Raising a lower bound with batches of operators: 10 electrons in 7 orbitals of thionyl imide

Thionyl imide (HNOS, SMILES N=S=O). It lies in the xy plane. Bond lengths in Å: N–S 1.52; S–O 1.44. We keep 10 electrons in 7 delocalized RHF/6-31G orbitals, named by their main parts, and freeze the other 22. Filled in the mean field: 1 = σ(S–O) + s(O), 2 = σ(S–O) − s(O), 3 = πz(N–S) + pz(O), 4 = p(O), 5 = πz(N–S) − pz(O). Empty: 6 = πz*(N–S–O), 7 = σ*(S–O).

Let a_p and b_p remove an up and a down electron from orbital p, and E_pq = a_p†a_q + b_p†b_q. Then H = Σ h_pq E_pq + ½ Σ (pq|rs) (E_pq E_rs − δ_qr E_ps) is defined by these rounded integrals, with h_pq = h_qp and (pq|rs) = (qp|rs) = (rs|pq). Any others are set to zero. That can drop small repulsion integrals, apart from their mean field, which we add to h. With that and the rounding, this H is only a model of the active space. Energies are in millihartree.
h11 = −6361, h22 = −5386, h33 = −4247, h44 = −5424, h55 = −4016, h66 = −3465, h77 = −4307, h12 = 92, h17 = 785, h27 = 466, h35 = 1010, h36 = −388, h47 = −64, h56 = 912
(11|11) = 776, (11|22) = 631, (11|33) = 475, (11|44) = 690, (11|55) = 453, (11|66) = 389, (11|77) = 607, (22|22) = 694, (22|33) = 425, (22|44) = 634, (22|55) = 421, (22|66) = 358, (22|77) = 519, (33|33) = 418, (33|44) = 425, (33|55) = 384, (33|66) = 391, (33|77) = 434, (44|44) = 734, (44|55) = 433, (44|66) = 353, (44|77) = 528, (55|55) = 439, (55|66) = 400, (55|77) = 395, (66|66) = 426, (66|77) = 386, (77|77) = 544
(12|12) = 105, (13|13) = 58, (14|14) = 121, (15|15) = 55, (16|16) = 23, (17|17) = 110, (23|23) = 24, (24|24) = 53, (25|25) = 28, (26|26) = 20, (27|27) = 88, (34|34) = 14, (35|35) = 129, (36|36) = 92, (37|37) = 22, (45|45) = 18, (47|47) = 25, (56|56) = 143, (57|57) = 13, (67|67) = 19
(11|12) = 26, (11|17) = −160, (11|27) = −59, (11|35) = −175, (11|36) = 55, (11|47) = 13, (11|56) = −153, (22|12) = −75, (22|17) = −72, (22|27) = −105, (22|35) = −160, (22|36) = 58, (22|47) = 12, (22|56) = −145, (33|12) = 22, (33|17) = −34, (33|35) = −44, (33|56) = −52, (44|12) = −63, (44|17) = −139, (44|27) = −94, (44|35) = −175, (44|36) = 78, (44|47) = 14, (44|56) = −149, (55|12) = −18, (55|17) = −58, (55|27) = −28, (55|35) = −34, (55|36) = 74, (66|12) = 23, (66|17) = −13, (66|27) = 23, (66|35) = 22, (66|56) = 30, (77|12) = 43, (77|17) = −91, (77|27) = −16, (77|35) = −90, (77|56) = −94
(12|27) = 65, (12|35) = 42, (12|36) = −46, (12|56) = 30, (13|15) = −53, (13|16) = 25, (13|25) = 23, (13|26) = −26, (13|57) = 17, (13|67) = −24, (14|24) = −48, (14|47) = −31, (15|16) = −32, (15|23) = 15, (15|25) = −26, (15|26) = 23, (15|57) = −16, (15|67) = 17, (16|23) = −16, (16|25) = 17, (16|37) = −13, (17|27) = 52, (17|35) = 66, (17|36) = −49, (17|56) = 47, (23|25) = −20, (25|26) = −20, (27|35) = 59, (27|36) = −55, (27|56) = 38, (34|45) = −15, (35|36) = −35, (35|56) = 118, (36|56) = 13

E₀ is the lowest energy of this finite-basis H for 10 electrons with total spin 0. ⟨H⟩ is linear in the moments γ_pq = ⟨E_pq⟩ and Γ(pq|rs) = ⟨E_pq E_rs⟩ − δ_qr γ_ps, the spin-free one- and two-electron reduced density matrices (RDMs). As H is real, we can take the state to be real, with γ_pq = γ_qp and Γ(pq|rs) = Γ(rs|pq) = Γ(qp|sr). Minimizing ⟨H⟩ over all values of the moments that meet a chosen set of necessary conditions is a semidefinite program, and gives a lower bound (the variational 2-RDM method, or bootstrap).

Our operators are the excitations E_pq, the triplet excitations M_pq = √6 b_p†a_q, the singlet pairs S_pq = b_q a_p + b_p a_q, the triplet pairs T_pq = √6 a_q a_p, the hole pairs S† and T†, and c_p = √2 a_p and c†. The square roots only clear fractions. Averaging a state over all directions of its spin leaves γ and Γ unchanged, so we always do so, for trial states too. Then γ and Γ determine the averages of our operators' products.

The N-representability conditions that we impose are:
- Sum rules, two for the number of electrons and one for the total spin: Σ γ_pp = 10, Σ_r Γ(pq|rr) = 9γ_pq and Σ_r Γ(pr|rq) = −3γ_pq.
- Box bounds: 0 ≤ γ_pp ≤ 2, 0 ≤ Γ(pp|qq) ≤ 4, and any other γ is within ±1 and Γ within ±2.
- ⟨A†A⟩ ≥ 0 for each single operator A above.
- The square O†O has ⟨O†O⟩ ≥ 0 for every real combination O of the operators in a chosen basis, so that their moment matrix ⟨A†B⟩ is positive semidefinite. It has a block for each type of operator, and the constant 1 counts as type E. Complete blocks give the P (S, T), Q (S†, T†) and G (E, M) conditions.

This H is small enough to diagonalize, so we do that first. To make a trial state, we take the main kets of the exact lowest state, and optimize and round their amplitudes. This trial state, which we don't normalize, gives an upper bound. In its kets, pq creates the singlet pair a_p†b_q† + a_q†b_p†, and pp creates a_p†b_p†.
ψ = 500|11 22 33 44 55⟩ − 147|11 22 33 44 66⟩ − 35|11 22 36 44 55⟩ − 30|11 22 44 55 66⟩ − 24|11 33 44 55 77⟩ + 21|11 27 36 44 55⟩ − 17|22 33 44 55 77⟩ + 16|11 22 35 44 66⟩ + 14|11 22 33 44 56⟩ − 14|11 27 33 44 56⟩ + 12|11 27 33 44 66⟩ + 11|12 33 44 55 77⟩ − 10|17 22 33 44 56⟩ − 9|11 22 33 55 77⟩ + 9|17 22 36 44 55⟩ − 7|11 22 44 55 77⟩ + 7|11 27 35 44 66⟩ + 6|11 33 44 66 77⟩ − 5|11 33 44 55 66⟩ + 5|17 22 33 44 66⟩ + 5|17 22 35 44 66⟩ + 5|22 33 44 66 77⟩ − 4|12 33 44 66 77⟩ − 4|13 22 44 55 67⟩ + 3|11 22 33 55 66⟩ − 3|11 27 33 44 55⟩ − 3|11 27 44 55 66⟩ + 3|11 44 55 66 77⟩ − 3|17 22 33 44 55⟩ − 3|22 33 44 55 66⟩ + 2|11 33 44 56 77⟩ + 2|15 22 33 44 67⟩ − 2|17 22 44 55 66⟩
Its energy is U ≈ −29214.316, and its correlation energy, counted from its first ket, is 81. The orbitals hold 1.99, 1.98, 1.97, 2.00, 1.83, 0.19 and 0.02 electrons, each rounded separately. By the gap we mean U minus the lower bound, and by a gain or loss a rise or fall of the lower bound. We also solve with complete blocks beforehand, and use that bound and E₀ to judge our progress and decide when to stop.

We start from the 134 operators that come nearest to annihilating ψ, and add 10 by a quick search that, after each solve, takes the candidate with the highest estimated gain per operator. That gives this basis:
Block E: all but the constant, E11, E22, E33, E44, E51, E52, E54, E55, E62, E64, E73, E74, E75 and E76
Block M: all but M51, M52, M53, M54, M56, M61, M62, M63, M64, M65, M71, M72, M73, M74, M75 and M76
Block S: S16, S17, S26, S27, S36, S37, S46, S47, S56, S57, S66, S67, S77
Block S†: all but S57† and S67†
Block T: T16, T17, T26, T27, T36, T37, T46, T47, T56, T57, T67
Block T†: all but T57† and T67†
Block c: c6, c7
Block c†: all but c6† and c7†
The bound is then −29238.57.

For a large molecule, one solve for each operator is too slow, so here we add batches of up to 8. A candidate is an operator or small group that would give its block a negative eigenvalue at the minimizer, and its square is that of the lowest eigenvector. In each round we shortlist up to 80 candidates, by cheap estimates that use ψ. Choices are made before rounding, and ties or very near ties are broken arbitrarily. Gains, losses and computed bounds follow from the rounded gaps, so a very small gain or loss shows as zero. Moments, matrix entries, weights and other diagnostics are each rounded from unrounded values, so they can disagree in the last digits, or show as zero when small. Numbers are computed in floating point unless they are called proved. Proved bounds are rounded outwards, and the windows between them come from the printed numbers, as do percentages. By the minimizer we mean the optimal moments, taken near their analytic centre if they aren't unique.

If a square averages to −v at the minimizer, forcing it up to zero should raise the bound by about kv²/2, where k is its stiffness. A new operator often gains more than that, since it allows other squares too. One extra solve gives the stiffness of every square: 1/k = gᵀ(∇²Φ)⁻¹g, where g is the gradient of that average with respect to the independent moments, and Φ = −μ Σ log det is the interior-point solver's barrier, summed over the blocks and scalar inequalities, at the central path's point with μ = gap/200.

Candidates can overlap, if they push the minimizer the same way. With C_ij = g_iᵀ(∇²Φ)⁻¹g_j, the overlap of two is C_ij/√(C_ii C_jj), and a batch's joint estimate is the maximum of w·v − wᵀCw/2 over weights w ≥ 0. We fill batches in several ways: by violation per operator, by estimate per operator, by whatever adds most to the joint estimate per operator, and by estimate within each of the two most promising blocks, if that gives a full batch that is new. To offset the factors √6, we divide the violations in blocks M, T and T† by 3 before comparing them. We then solve again for each batch and keep the best. The gains of single candidates and pairs are shown only for comparison, and the pairs are mostly those with the lowest and highest overlaps.

The dual solution is a certificate: it writes ⟨H⟩ as the bound plus nonnegative terms, such as weighted squares. A term's slack is its value in ψ, so the slacks add up to the gap and show where the bound, or ψ, falls short. In a tight certificate, an operator's square can therefore have a large weight only if the operator nearly annihilates ψ. A certificate's split into squares isn't unique, so squares that we quote in different places can come from different splits.

Round 1. The gap is 24.25.
Terms with most slack, taking at most one from each block: the square of E27 + 0.79 E17 + 0.43 E35 − 0.33 E36 + … with weight 221 has 5; the square of S36† − 0.61 S35† − 0.61 S33† − 0.56 S56† + … with weight 38 has 2.7.
The candidates in any of the batches:
add | lowest eigenvector of the enlarged matrix | eigenvalue −v | eigenvector's square in ψ | k | kv²/2 | gain
1 | 0.7 E36 − 0.4 E27 − 0.3 E56 + 0.3 + … | −0.087 | 0.049 | 570 | 2.2 | 6.45
E11 | 0.7 E36 − 0.4 E27 − 0.4 E56 + 0.2 E11 + … | −0.092 | 0.059 | 450 | 1.9 | 6.38
E22 | 0.7 E36 − 0.5 E27 − 0.4 E56 + 0.2 E22 + … | −0.093 | 0.058 | 490 | 2.1 | 6.66
E33 | 0.7 E36 − 0.4 E27 − 0.4 E56 + 0.2 E33 + … | −0.085 | 0.054 | 550 | 2.0 | 5.96
E44 | 0.7 E36 − 0.4 E27 − 0.4 E56 + 0.2 E44 + … | −0.094 | 0.060 | 440 | 1.9 | 6.49
E51 | 0.8 E67 + 0.5 E51 − 0.1 E32 − 0.1 E31 + … | −0.053 | 0.034 | 23 | 0.03 | 1.68
E55 | 0.7 E36 − 0.5 E27 − 0.3 E56 + 0.2 E55 + … | −0.11 | 0.076 | 280 | 1.7 | 6.61
E64 | 0.6 E31 − 0.5 E13 + 0.4 E37 − 0.002 E64 + … | −0.0000024 | 0.020 | 8000 | <0.01 | 0.00
E74 | 0.9 E47 + 0.3 E41 − 0.2 E14 + 0.03 E74 + … | −0.00018 | 0.0015 | 2600 | <0.01 | 0.00
E76 | 0.8 E15 + 0.5 E76 − 0.2 E26 + 0.2 E25 + … | −0.069 | 0.033 | 800 | 1.9 | 3.24
M56 | 0.7 M17 − 0.5 M56 + 0.3 M35 − 0.2 M55 + … | −0.14 | 0.067 | 240 | 2.4 | 3.09
M61 | 0.8 M37 − 0.6 M31 − 0.1 M13 + 0.1 M61 + … | −0.045 | 0.047 | 620 | 0.63 | 1.17
M62 | 0.8 M37 − 0.5 M32 − 0.3 M57 + 0.2 M62 + … | −0.11 | 0.077 | 0.77 | <0.01 | 0.00
M63 | 0.6 M17 − 0.5 M33 + 0.4 M27 + 0.2 M63 + … | −0.11 | 0.10 | 0.64 | <0.01 | 3.13
M65 | 0.7 M17 + 0.5 M55 − 0.3 M35 + 0.1 M65 + … | −0.023 | 0.051 | 2.6 | <0.01 | 0.19
M71 | 0.7 M36 − 0.6 M17 − 0.3 M33 + 0.09 M71 + … | −0.038 | 0.039 | 88 | 0.06 | 1.37
M73 | 0.6 M26 + 0.5 M16 − 0.4 M37 + 0.1 M73 + … | −0.047 | 0.072 | 2.3 | <0.01 | 0.40
M76 | 0.9 M15 − 0.4 M25 − 0.2 M76 + 0.2 M26 + … | −0.0072 | 0.026 | 1600 | 0.04 | 0.13
S33, S55 | 0.7 S77 + 0.6 S66 + 0.2 S36 + 0.2 S55 + … | −0.057 | 0.028 | 220 | 0.36 | 0.67
S67† | 0.6 S23† + 0.6 S13† + 0.3 S37† − 0.3 S67† + … | −0.12 | 0.062 | 0.55 | <0.01 | 4.80
Some pairs of them:
one | other | overlap | gain from both
1 | E11 | 1.00 | 6.54
E51 | M71 | −0.93 | 2.86
M62 | M65 | 0.35 | 0.20
M62 | S67† | 1.00 | 5.56
The batches:
filled by | candidates | sum of estimates | joint estimate | gain
most violated | S67†; E55; E44; E22; E11; 1; E33; E76 | 13.7 | 3.7 | 17.42
highest estimates | M56; 1; E22; E33; E44; E76; E11; E55 | 16.1 | 4.0 | 13.19
best joint estimate | M56; 1; M61; S33, S55; E76; E74; E64 | 7.49 | 5.7 | 10.79
block E only | 1; E22; E33; E44; E76; E11; E55; E51 | 13.73 | 3.7 | 13.31
block M only | M56; M61; M71; M76; M62; M63; M73; M65 | 3.13 | 3.4 | 11.15
We keep the constant, E11, E22, E33, E44, E55, E76 and S67†.

Round 2. The gap is 6.83.
Slack in each block or other part of the certificate, leaving out any that rounds to zero: E 2.7, M 0.5, S 0.4, S† 2.7, T† 0.5.
Terms with most slack: the square of S11† + 0.94 S33† + 0.58 S55† + 0.51 S44† + … with weight 57 has 1.2; the square of E27 + 0.9 E17 − 0.63 E36 − 1.46 + … with weight 165 has 0.9.
The candidates in any of the batches:
add | eigenvector | −v | in ψ | k | kv²/2 | gain
E62 | 0.8 E57 − 0.4 E37 − 0.3 E67 − 0.09 E62 + … | −0.014 | 0.0048 | 3000 | 0.29 | 0.53
E73 | 0.8 E37 + 0.5 E26 − 0.3 E16 + 0.07 E73 + … | −0.0087 | 0.0085 | 17 | <0.01 | 0.26
E74 | E47 + 0.2 E42 + 0.1 E41 + 0.03 E74 + … | −0.0010 | 0.00047 | 11000 | 0.01 | 0.04
E75 | 0.8 E26 + 0.6 E16 + 0.2 E15 − 0.09 E75 + … | −0.014 | 0.011 | 1900 | 0.19 | 0.40
M56, M65 | 0.7 M56 − 0.5 M27 − 0.4 M17 − 0.2 M65 + … | −0.11 | 0.020 | 99 | 0.60 | 0.86
M61 | 0.8 M67 − 0.4 M15 − 0.3 M32 + 0.02 M61 + … | −0.00071 | 0.026 | 1900 | <0.01 | 0.00
M62 | 0.8 M67 − 0.4 M32 + 0.3 M16 + 0.04 M62 + … | −0.0043 | 0.019 | 1700 | 0.02 | 0.02
M63 | 0.8 M27 + 0.4 M36 − 0.4 M17 − 0.05 M63 + … | −0.0036 | 0.0079 | 1900 | 0.01 | 0.04
M72 | 0.9 M27 + 0.2 M17 + 0.2 M36 − 0.06 M72 + … | −0.012 | 0.0071 | 33 | <0.01 | 0.34
M74 | M47 + 0.2 M42 + 0.1 M41 − 0.03 M74 + … | −0.0027 | 0.0014 | 640 | <0.01 | 0.06
M76 | 0.8 M67 − 0.3 M32 − 0.3 M15 − 0.08 M76 + … | −0.0022 | 0.029 | 1100 | <0.01 | 0.01
S11 | S77 + 0.08 S66 + 0.08 S56 + 0.04 S11 + … | −0.0070 | 0.018 | 3400 | 0.08 | 0.18
S22 | S77 + 0.09 S66 − 0.08 S17 + 0.05 S22 + … | −0.011 | 0.014 | 2900 | 0.18 | 0.33
S22, S33 | S77 + 0.1 S66 + 0.1 S36 + 0.1 S56 + … | −0.028 | 0.023 | 1100 | 0.43 | 0.70
S33, S55 | 0.8 S77 + 0.6 S66 + 0.2 S55 + 0.1 S36 + … | −0.048 | 0.026 | 190 | 0.22 | 0.40
S55 | 0.8 S77 + 0.6 S66 + 0.2 S55 + 0.08 S56 + … | −0.021 | 0.028 | 180 | 0.04 | 0.08
T67† | 0.7 T23† − 0.5 T25† − 0.4 T15† + 0.08 T67† + … | −0.026 | 0.0033 | 2000 | 0.68 | 0.83
Some pairs of them:
one | other | overlap | gain from both
M61 | M76 | 0.78 | 0.01
M62 | M63 | −0.17 | 0.08
S11 | S22 | 0.82 | 0.63
S22 | S55 | 0.28 | 0.38
The batches:
filled by | candidates | sum of estimates | joint estimate | gain
most violated | S33, S55; M56, M65; E62; E75; S22; E73 | 1.48 | 0.94 | 2.44
highest estimates | T67†; E62; M56, M65; S22, S33; E75; S11 | 2.27 | 1.3 | 2.49
best joint estimate | T67†; S22, S33; M56, M65; S55; E74; M74 | 1.76 | 1.4 | 2.32
block M only | M56, M65; M62; M63; M76; M72; M74; M61 | 0.63 | 0.58 | 1.67
We keep E62, E75, M56, M65, S11, S22, S33 and T67†.

Round 3. The gap is 4.34.
Slack by part: E 1.47, M 0.45, S 0.41, S† 1.60, T† 0.41.
The candidates in any of the batches:
add | eigenvector | −v | in ψ | k | kv²/2 | gain
E51 | 0.5 E67 − 0.5 E57 − 0.5 E32 + 0.09 E51 + … | −0.0010 | 0.0022 | 8.2 | <0.01 | 0.01
E73 | 0.6 E26 + 0.6 E37 − 0.5 E16 + 0.05 E73 + … | −0.0030 | 0.0015 | 480 | <0.01 | 0.14
E74 | E47 + 0.2 E42 − 0.08 E66 + 0.03 E74 + … | −0.00079 | 0.00042 | 21000 | 0.01 | 0.04
M53 | 0.6 M55 + 0.4 M35 + 0.4 M17 + 0.2 M53 + … | −0.0061 | 0.0074 | 0.14 | <0.01 | 0.07
M63 | 0.7 M36 + 0.5 M27 − 0.4 M17 − 0.08 M63 + … | −0.0062 | 0.0049 | 2200 | 0.04 | 0.10
M71 | 0.7 M17 + 0.5 M55 − 0.3 M66 − 0.04 M71 + … | −0.0069 | 0.012 | 770 | 0.02 | 0.10
M72 | 0.8 M27 + 0.5 M55 + 0.3 M17 − 0.05 M72 + … | −0.0085 | 0.015 | 180 | 0.01 | 0.06
S12 | S77 + 0.1 S27 + 0.07 S66 + 0.06 S12 + … | −0.0062 | 0.0049 | 18000 | 0.35 | 0.28
S44 | S77 + 0.1 S27 + 0.06 S66 + 0.03 S44 + … | −0.0027 | 0.0079 | 16000 | 0.06 | 0.10
S55 | 0.8 S77 + 0.6 S66 + 0.2 S55 + 0.09 S36 + … | −0.035 | 0.015 | 200 | 0.12 | 0.19
S57† | 0.6 S23† − 0.5 S25† − 0.4 S37† + 0.2 S57† + … | −0.0092 | 0.0024 | 0.13 | <0.01 | 0.06
T57† | 0.7 T37† − 0.5 T26† − 0.4 T16† − 0.2 T57† + … | −0.012 | 0.0022 | 12 | <0.01 | 0.27
Some pairs of them:
one | other | overlap | gain from both
E51 | M53 | −0.92 | 0.17
E51 | M71 | 0.76 | 0.13
M71 | S55 | −0.07 | 0.33
M72 | S57† | 0.78 | 0.14
The batches:
filled by | candidates | sum of estimates | joint estimate | gain
most violated | S55; S57†; S12; T57†; E73; M72; S44; M71 | 0.56 | 0.56 | 1.42
highest estimates | S12; S55; S44; M63; M71; M72; E74; E73 | 0.61 | 0.57 | 1.10
best joint estimate | S12; S55; M71; M53; E73; M63; S57†; E51 | 0.53 | 0.67 | 1.19
We keep E73, M71, M72, S12, S44, S55, S57† and T57†. To see why E26 and E73 go together, note that E26|11 27 36 44 55⟩ = −E73|11 22 33 44 55⟩. These kets have amplitudes 21 and 500 in ψ, so they cancel in E26 + 0.042 E73. Its square averages to 0.0041 in ψ, against 0.0069 for E26 alone.

With 24 operators added, the bound is −29217.235 and the gap is 2.919. We stop here, because little is left to gain in this way.

To judge what completing one block would gain, we can add up kv²/2 over the negative eigenvectors that it would have at the last minimizer:
block | lowest eigenvalue | Σ kv²/2 | gain
E | −0.0022 | 0.048 | 0.114
M | −0.0084 | 0.18 | 0.318
S | −0.0021 | 0.009 | 0.013
T | 0.0087 | 0 | 0.000
Completing every block, which gives all of P, Q and G, would leave a gap of 2.483. Adding the T1 and T2 conditions as well, ⟨O†O + OO†⟩ ≥ 0 for every cubic O, would leave 0.507.

Call an orbital full if it holds over 1.5 electrons in ψ, empty if under 0.5, and otherwise half-full. This is what the bound loses when a whole class of operators is taken out of the basis, leaving aside the constant and any linear operators:
block | takes electrons from | puts them into | operators | loss
E | full | full | 22 | 13.69
E | empty | full | 10 | 91.7
E | full | empty | 8 | 83.2
E | empty | empty | 4 | 1.86
M | full | full | 21 | 0.42
M | empty | full | 10 | 0.42
M | full | empty | 3 | 0.34
M | empty | empty | 3 | 0.17
S | full, full | – | 6 | 0.95
S | empty, full | – | 10 | 0.045
S | empty, empty | – | 3 | 1.10
S† | – | full, full | 15 | 158.6
S† | – | empty, full | 10 | 20.00
S† | – | empty, empty | 3 | 16.99
T | empty, full | – | 10 | 0.000
T | empty, empty | – | 1 | 0.000
T† | – | full, full | 10 | 1.13
T† | – | empty, full | 10 | 1.79
T† | – | empty, empty | 1 | 0.23

The sum-of-squares certificate for the conditions that we chose, rounded to rational numbers and verified in exact arithmetic, proves E₀ ≥ −29217.236. These are some of its main squares:
weight | operator | slack
537 | E17 + 0.16 E27 + 0.15 E66 − 0.4 + … | 0.25
279 | E27 − 0.28 E36 + 0.24 E66 − 0.8 + … | 0.28
109 | E36 − 0.35 E35 + 0.17 E56 − 0.36 + … | 0.14
101 | E56 + 0.49 E66 + 0.45 E35 − 1.34 + … | 0.23
101 | M77 + 0.95 M22 + 0.73 M11 + 0.65 M66 + … | 0.02
16 | M56 − 0.62 M36 − 0.49 M66 + 0.48 M11 + … | 0.07
Since E17 puts an electron into the nearly full σ(S–O) + s(O), it nearly annihilates ψ, and its square averages to only 0.011 there.
Since E27 puts an electron into the nearly full σ(S–O) − s(O), it nearly annihilates ψ, and its square averages to only 0.027 there.
The sum M11 + M22 + M77 is √6 times the spin-lowering operator of σ(S–O) + s(O), σ(S–O) − s(O) and σ*(S–O) together, whose spins largely cancel: its square averages to 0.0017 in ψ, against 0.046 for M77 alone.

With the trial state, we have proved −29217.236 ≤ E₀ ≤ −29214.316, a window of 2.920, or 3.6% of ψ's correlation energy. Our earlier diagonalization gave E₀ ≈ −29214.692, so the lower bound is off by 2.544 and the upper by 0.376.